Density-matrix conditions for an eight-site piece of the triangular lattice in the Hubbard model

The sites, with one orbital each, lie on a triangular grid:

 1   2   3
   4   5   6
     7   8

The 14 nearest-neighbour bonds are 1–2–3, 4–5–6, 7–8, 1–4, 2–4, 2–5, 3–5, 3–6, 4–7, 5–7, 5–8 and 6–8. The Hamiltonian is H = −t Σ hᵢⱼ + U Σ nᵢ↑nᵢ↓, where hᵢⱼ = Σσ (c†ᵢσ cⱼσ + h.c.) hops along a bond. Here t = 1 and U = 6, so energies are in units of t.

We bound E₀, the lowest energy of this finite lattice model with eight electrons and any spin, by minimizing ⟨H⟩ under conditions that every two-electron density matrix obeys. The dual solutions are verified in interval arithmetic.

Bounds are rounded outwards (lower ones down, upper ones up, after a tiny safety margin that can shift even round values). Gaps, gains and their percentages come from the printed numbers.

The one-electron levels are −3.784, −1.609, −1, 0.281, 1, 1.263, 1.849 and 2, so eight free electrons close a shell below a gap of 0.719. The best determinant found, which breaks spin symmetry with |n↑ − n↓| up to 0.89, gives E₀ ≤ −3.222 and a Lanczos vector of spin 0 over 4900 determinants gives E₀ ≤ −4.186, a correlation energy of 0.964.

Averaged over spin rotations and the symmetry (2↔4, 3↔7, 6↔8), the one- and two-electron density matrices have 583 distinct entries, which fix ⟨H⟩ and are tied by ⟨Σnᵢ⟩ = 8 and ⟨c†c(Σnᵢ − 8)⟩ = 0. Condition D asks for ⟨A†A⟩ ≥ 0 for every combination A of products cc, which gives blocks of 36 singlet and 28 triplet pairs. Alone, it lets all 28 electron pairs take the ground state of two electrons with the one-body terms divided by 7. That energy is at least −0.9266 for a singlet and −0.7705 for a triplet, so E₀ ≥ 28×(−0.9266) = −25.9448. This puts 7.10 electrons in one orbital.

Q does the same for c†c†, and G for c†c less a constant, with 64 charge and 64 spin operators. T1 and T2 ask for ⟨A†A + AA†⟩ ≥ 0 with A made of ccc or of c†cc, in which three-electron terms cancel; T2 has 512 spin-½ and 224 spin-3/2 operators. Symmetry splits the blocks further.

conditions | largest block | seconds | E₀ ≥ | gap/correlation energy
DQ | 21 | 0.2 | −7.038 | 296%
DG | 34 | 0.5 | −5.437 | 130%
DQG | 34 | 0.5 | −5.294 | 115%
DQG + T1 | 85 | 1.6 | −4.759 | 59%
DQG + T2 terms within a bond | 47 | 0.7 | −5.229 | 108%
DQG + T2 terms on any two sites | 92 | 1.2 | −4.950 | 79%
DQG + T1 + T2 | 260 | 16 | −4.552 | 38%

The optima found violate the missing conditions by these lowest eigenvalues, for A with a unit vector of coefficients over distinct products of spin orbitals.

optimum | Q (singlet, triplet) | G (charge, spin) | T1 (spin ½, 3/2) | T2 (spin ½, 3/2)
D | −2.7, −2.7 | −4.1, −21 | −2.8, −2.8 | −21, −21
DQ | imposed | −0.50, −0.58 | −0.18, −0.12 | −0.64, −0.63
DG | −0.056, −0.029 | imposed | −0.11, −0.068 | −0.17, −0.099
DQG | imposed | imposed | −0.11, −0.051 | −0.15, −0.095
DQG + T1 | imposed | imposed | imposed | −0.028, −0.035

A most violated T2 operator at the DQG optimum has 1%, 49% and 50% of its weight on one, two and three sites. Of the 0.742 that T1 and T2 gain together, T1 alone brings 72% and T2 within bonds 9%. Taking one block out of DQG lowers its unrounded bound by 0.288 for G's spin block, 0.130 for D's singlets, 0.123 for Q's singlets, 0.071 for G's charge block and 0.009 for Q's triplets, and by under 0.001 for D's triplets. Some of the uncertified optimal moments compare with the symmetry-averaged trial state's as follows.

moment | DQ | DQG | all five | trial state
⟨n₁⟩ | 1.021 | 1.020 | 1.010 | 1.013
⟨n₂⟩ | 0.989 | 0.995 | 0.996 | 0.990
⟨n₃⟩ | 1.005 | 1.008 | 1.003 | 0.992
⟨n₅⟩ | 0.968 | 0.952 | 0.980 | 1.005
⟨n₆⟩ | 1.012 | 1.011 | 1.006 | 1.010
⟨n₁↑n₁↓⟩ | 0.056 | 0.063 | 0.065 | 0.076
⟨n₂↑n₂↓⟩ | 0.048 | 0.071 | 0.084 | 0.087
⟨n₃↑n₃↓⟩ | 0.052 | 0.071 | 0.078 | 0.078
⟨n₅↑n₅↓⟩ | 0.045 | 0.064 | 0.086 | 0.096
⟨n₆↑n₆↓⟩ | 0.050 | 0.063 | 0.070 | 0.064
⟨h₁₂⟩ | 0.847 | 0.694 | 0.706 | 0.772
⟨h₂₃⟩ | 0.822 | 0.698 | 0.734 | 0.814
⟨h₂₄⟩ | 0.594 | 0.525 | 0.454 | 0.441
⟨h₂₅⟩ | 0.441 | 0.504 | 0.449 | 0.292
⟨h₃₅⟩ | 0.852 | 0.648 | 0.612 | 0.764
⟨S₁·S₂⟩ | −0.505 | −0.242 | −0.259 | −0.282
⟨S₂·S₃⟩ | −0.451 | −0.192 | −0.249 | −0.305
⟨S₂·S₄⟩ | −0.246 | −0.070 | −0.041 | −0.016
⟨S₂·S₅⟩ | −0.094 | −0.080 | −0.064 | 0.065
natural occupation 3 | 1.777 | 1.657 | 1.611 | 1.586
natural occupation 4 | 1.499 | 1.180 | 1.148 | 1.357
natural occupation 5 | 0.399 | 0.647 | 0.613 | 0.518
natural occupation 6 | 0.257 | 0.442 | 0.481 | 0.419

As U varies, the first three rungs give these lower bounds.

U | best determinant | trial spin | E₀ ≤ | DQ | DG | DQG | last gap/correlation energy
−4 | −21.361 | 0 | −22.526 | −112.001 | −23.098 | −22.985 | 39%
1 | −10.149 | 0 | −10.260 | −10.572 | −10.326 | −10.309 | 44%
2 | −8.100 | 0 | −8.549 | −9.451 | −8.820 | −8.755 | 46%
4 | −4.687 | 0 | −5.872 | −7.994 | −6.757 | −6.622 | 63%
8 | −2.456 | 0 | −3.212 | −6.334 | −4.524 | −4.390 | 156%
16 | −1.246 | 0 | −1.735 | −4.635 | −2.655 | −2.559 | 169%